Ground-state bootstrap of a loop of three Josephson junctions

Superconducting islands 1 and 2 and the ground, 0, are joined by the junctions 1–0 (area 2), 1–2 (area 0.75) and 2–0. A junction of the default area, 1, has capacitance C and Josephson energy 6, in units of e²/2C. H = 4nᵀc⁻¹n + V, where c is the capacitance matrix in units of C, nⱼ = −i ∂/∂φⱼ counts Cooper pairs, with no cut-off, and
  V = −12 cos φ₁ − 6 cos φ₂ − 4.5 cos(φ₁ − φ₂).
Bound the ground energy E₀ on both sides.

Bounds, including derived ones, are rounded outwards (lower ones down, upper ones up). Gaps and growth factors come from the printed numbers.

Here c = [2.75, −0.75; −0.75, 1.75], so the charging energy is (28n₁² + 24n₁n₂ + 44n₂²)/17. The ground state is invariant under (φ₁, φ₂) → (−φ₁, −φ₂). For an angle θ, write i[H, θ] = 2κm with [θ, m] = i, and V′ = i[m, V]. The stationarity of m sin tθ is the recursion 2κt⟨m cos tθ m⟩ = ⟨V′ sin tθ⟩ − ½κt³⟨cos tθ⟩. For instance, at t = 1:
  θ = φ₁: κ = 28/17, m = (7n₁ + 3n₂)/7, V′ = (84 sin φ₁ + 18 sin φ₂ + 18 sin(φ₁ − φ₂))/7
    ⟨m cos θ m⟩ = (714 − 98⟨cos φ₁⟩ + 153⟨cos φ₂⟩ − 714⟨cos 2φ₁⟩ − 153⟨cos(φ₁ + φ₂)⟩ + 153⟨cos(φ₁ − φ₂)⟩ − 153⟨cos(2φ₁ − φ₂)⟩)/392
  θ = φ₁ − φ₂: κ = 48/17, m = (n₁ − 2n₂)/3, V′ = 4 sin φ₁ − 4 sin φ₂ + 4.5 sin(φ₁ − φ₂)
    ⟨m cos θ m⟩ = (153 + 136⟨cos φ₁⟩ + 136⟨cos φ₂⟩ − 96⟨cos(φ₁ − φ₂)⟩ − 136⟨cos(2φ₁ − φ₂)⟩ − 136⟨cos(φ₁ − 2φ₂)⟩ − 153⟨cos(2φ₁ − 2φ₂)⟩)/384
  θ = φ₂: κ = 44/17, m = (3n₁ + 11n₂)/11, V′ = (36 sin φ₁ + 66 sin φ₂ − 36 sin(φ₁ − φ₂))/11
    ⟨m cos θ m⟩ = (561 + 306⟨cos φ₁⟩ − 242⟨cos φ₂⟩ − 306⟨cos(φ₁ + φ₂)⟩ + 306⟨cos(φ₁ − φ₂)⟩ − 561⟨cos 2φ₂⟩ − 306⟨cos(φ₁ − 2φ₂)⟩)/968

For a real periodic F, H is the local energy ε = (H exp F)/exp F plus a positive form in the operators ∂ⱼ − ∂ⱼF. Take
  F = 1.7 cos φ₁ + 0.8 cos φ₂ + 0.6 cos(φ₁ − φ₂)
  ∂₁F = −1.7 sin φ₁ − 0.6 sin(φ₁ − φ₂)
  ∂₂F = −0.8 sin φ₂ + 0.6 sin(φ₁ − φ₂)
  ε = (−3159 − 8588 cos φ₁ − 4156 cos φ₂ + 2023 cos 2φ₁ + 816 cos(φ₁ + φ₂) − 3201 cos(φ₁ − φ₂) + 704 cos 2φ₂ + 816 cos(2φ₁ − φ₂) + 768 cos(φ₁ − 2φ₂) + 432 cos(2φ₁ − 2φ₂))/850
A sum of squares proves ε ≥ −16.33, so E₀ ≥ −16.33.

At level L, an operator O combines products of up to L of V's exponentials, and of up to L − 1 with one nⱼ. Every state has ⟨O†O⟩ ≥ 0, and the ground state is stationary and has ⟨O†[H, O]⟩ ≥ 0 too. The least and greatest ⟨H⟩ that they allow bound E₀, by exactly checked semidefinite duals. The gap is from the lower bound to the best trial energy, relative to the zero-point energy, E₀ − min V ≈ 6.63.

L | operators | lower, from ⟨O†O⟩ alone | lower | upper | gap | seconds
1 | 9 | −16.33 | −16.26 | none | 0.059 | 0.07
2 | 33 | −15.886 | −15.8717 | −14.77 | 6.7×10⁻⁴ | 0.5
3 | 75 | −15.8698 | −15.86740 | −15.833 | 2.1×10⁻⁵ | 5
4 | 135 | −15.86792 | −15.8672645 | −15.856 | 1.0×10⁻⁶ | 37

Trial states give E₀ ≤ −15.49 (a product state) and E₀ ≤ −15.8672577 (all |nⱼ| ≤ 15). With constraints left out at level 2:

restriction | lower | distance from the best trial energy grows by
no exponential multiplies an nⱼ | −15.939 | ×16
only multiples of one term's angle | −15.8726 | ×1.2
⟨O†[H, O]⟩ ≥ 0 only at level 1, stationarity kept | −15.886 | ×4.2
no product of two exponentials | −15.897 | ×6.7
no new operator uses φ₁ − φ₂ | −15.8739 | ×1.5

The constraints bound other means too. The last two columns are uncertified.

mean of | certified at level 2, with ⟨H⟩ ≤ the trial energy | an optimum of ⟨O†O⟩ ≥ 0 at level 1 | product state
cos φ₁ | [0.87969, 0.88022] | 0.88 | 0.89
cos(φ₁ − φ₂) | [0.7970, 0.7987] | 0.80 | 0.73
cos φ₂ | [0.8121, 0.8139] | 0.81 | 0.82
n₁² | [1.0994, 1.1030] | 0.97 | 1.03
n₁n₂ | [−0.2912, −0.2876] | −0.24 | 0 within 10⁻⁴
n₂² | [0.6751, 0.6824] | 0.56 | 0.63

O = 0.5 sin φ₁ − sin φ₂ + 0.8 sin(φ₁ − φ₂) has zero mean, ⟨O[H, O]⟩ ≤ 5.546 and ⟨O²⟩ ≥ 0.841, so E₁ − E₀ ≤ 6.595 (diagonalization gives 6.191). With a flux phase of π/2 on junction 1–2 instead, level 2 and a trial state put E₀ in [−13.8436, −13.8400], higher by at least 2.02. With a flux phase of π on junction 1–2 instead, level 2 and a trial state put E₀ in [−9.8034, −9.8000], higher by at least 6.06. The harmonic approximation min V + ½Σω, with min V ≈ −22.5 and ω ≈ 6.93, 6.93, gives −15.57, which is provably too high.